Anticommutation bounds for the Kitaev–Heisenberg model on a 10-site fragment of the honeycomb lattice

With Pauli matrices X, Y, Z on 10 sites, H is the sum of
2XᵢXⱼ − YᵢYⱼ − ZᵢZⱼ on i–j = 1–2, 3–4, 7–8
−XᵢXⱼ + 2YᵢYⱼ − ZᵢZⱼ on i–j = 3–5, 4–6, 7–10
−XᵢXⱼ − YᵢYⱼ + 2ZᵢZⱼ on i–j = 2–3, 5–7, 6–8, 9–10
Bound its lowest eigenvalue E₀.

Bounds, including those on the stars' eigenvalues, are rounded outwards (lower ones down, upper ones up). Percentages come from the printed bounds.

The 30 terms alone give E₀ ≥ −10×2 − 20×1 = −40. If strings P anticommute in pairs, (Σ cP)² = Σ c². Split H into such groups, and add up their minima:
  2X₁X₂ − Y₂Y₃ ≥ −√5
  2X₃X₄ + 2Y₃Y₅ + 2Z₂Z₃ ≥ −√12
  −Y₃Y₄ − Z₃Z₅ − X₂X₃ ≥ −√3
  −Z₃Z₄ − X₄X₆ ≥ −√2
  2X₇X₈ + 2Y₇Y₁₀ + 2Z₅Z₇ ≥ −√12
  −Y₇Y₈ − Z₇Z₁₀ − X₅X₇ ≥ −√3
  −Z₇Z₈ − X₆X₈ ≥ −√2
  −X₃X₅ − Y₅Y₇ ≥ −√2
  2Y₄Y₆ + 2Z₆Z₈ ≥ −√8
  −Z₄Z₆ − Y₆Y₈ ≥ −√2
  −X₇X₁₀ + 2Z₉Z₁₀ ≥ −√5
  the 4 terms left, one by one, ≥ −4
So E₀ ≥ −2×√5 − 4×1 − 2×√12 − 2×√3 − 4×√2 − √8 ≥ −27.350.

Halving some terms between two groups does better:
  2X₁X₂ + Z₂Z₃ ≥ −√5
  −Y₁Y₂ − 0.5X₂X₃ ≥ −√1.25
  −Z₁Z₂ − 0.5Y₂Y₃ ≥ −√1.25
  2X₃X₄ + 2Y₃Y₅ + Z₂Z₃ ≥ −3
  −Y₃Y₄ − Z₃Z₅ − 0.5X₂X₃ ≥ −1.5
  −Z₃Z₄ − X₃X₅ − 0.5Y₂Y₃ ≥ −1.5
  2X₇X₈ + Y₇Y₁₀ + 2Z₅Z₇ ≥ −3
  −Y₇Y₈ − 0.5Z₇Z₁₀ − X₅X₇ ≥ −1.5
  −Z₇Z₈ − 0.5X₇X₁₀ − Y₅Y₇ ≥ −1.5
  −X₄X₆ − Y₆Y₈ ≥ −√2
  2Y₄Y₆ + 2Z₆Z₈ ≥ −√8
  −Z₄Z₆ − X₆X₈ ≥ −√2
  −0.5X₇X₁₀ − Y₉Y₁₀ ≥ −√1.25
  Y₇Y₁₀ + 2Z₉Z₁₀ ≥ −√5
  −0.5Z₇Z₁₀ − X₉X₁₀ ≥ −√1.25
So E₀ ≥ −2×√5 − 4×√1.25 − 2×3 − 4×1.5 − 2×√2 − √8 ≥ −26.602.

Or split H into stars, each with half of each of one site's bonds. Their lowest eigenvalues are at least −2 for {1,9}, −2.68 for {2,4,5,6,8,10} and −3.346 for {3,7}, so E₀ ≥ −26.772.

From above, take a stabilizer state with Y₁Y₂ = Y₃Y₄ = X₅X₇ = Y₅Y₇ = X₆X₈ = Y₆Y₈ = X₉X₁₀ = Y₉Y₁₀ = +1 and X₁X₂ = X₃X₄ = −1. Then Z₁Z₂ = −X₁X₂·Y₁Y₂ = +1, Z₃Z₄ = −X₃X₄·Y₃Y₄ = +1, Z₅Z₇ = −X₅X₇·Y₅Y₇ = −1, Z₆Z₈ = −X₆X₈·Y₆Y₈ = −1 and Z₉Z₁₀ = −X₉X₁₀·Y₉Y₁₀ = −1. The other 15 terms average 0, as each anticommutes with one of these (X₇X₈ with Y₅Y₇, Y₇Y₈ with X₅X₇, Z₇Z₈ with X₅X₇, X₃X₅ with Y₃Y₄, Y₃Y₅ with X₃X₄, Z₃Z₅ with X₃X₄, X₄X₆ with Y₃Y₄, Y₄Y₆ with X₃X₄, …). So E₀ ≤ −5×2 − 10×1 = −20.

Diagonalization certifies −24.17558 ≤ E₀ ≤ −24.17557. Relative to that upper bound, the groups are 10% off, the stars 11% and the stabilizer state 17%. A moment bound minimizes ⟨H⟩ requiring only ⟨O†O⟩ ≥ 0, for O in the span of 1 and:
  the 30 single Paulis (135 moments after symmetry): no gain over −40
  the 30 terms, knowing only which anticommute (Lovász): E₀ ≥ −26.562, 9.9% off
  the terms, with their true products (363 moments): E₀ ≥ −25.900, 7.1% off
  + all strings on a site or bond (828 moments, 0.3 s): E₀ ≥ −24.627, 1.9% off
  + products of touching terms (2922 moments, 8 s): E₀ ≥ −24.208, 0.13% off

Uncertified means of each type of term:
term | Lovász | last relaxation | a ground state
XX on 1–2, 3–4, 7–8 | −0.743 | −0.683 | −0.686
YY on 1–2, 3–4, 7–8 | 0.743 | 0.681 | 0.685
ZZ on 1–2, 3–4, 7–8 | 0.743 | 0.694 | 0.697
XX on 3–5, 4–6, 7–10 | 0.581 | 0.490 | 0.485
YY on 3–5, 4–6, 7–10 | −0.581 | −0.528 | −0.525
ZZ on 3–5, 4–6, 7–10 | 0.581 | 0.508 | 0.503
XX on 2–3, 5–7, 6–8, … | 0.667 | 0.598 | 0.597
YY on 2–3, 5–7, 6–8, … | 0.667 | 0.602 | 0.601
ZZ on 2–3, 5–7, 6–8, … | −0.667 | −0.627 | −0.626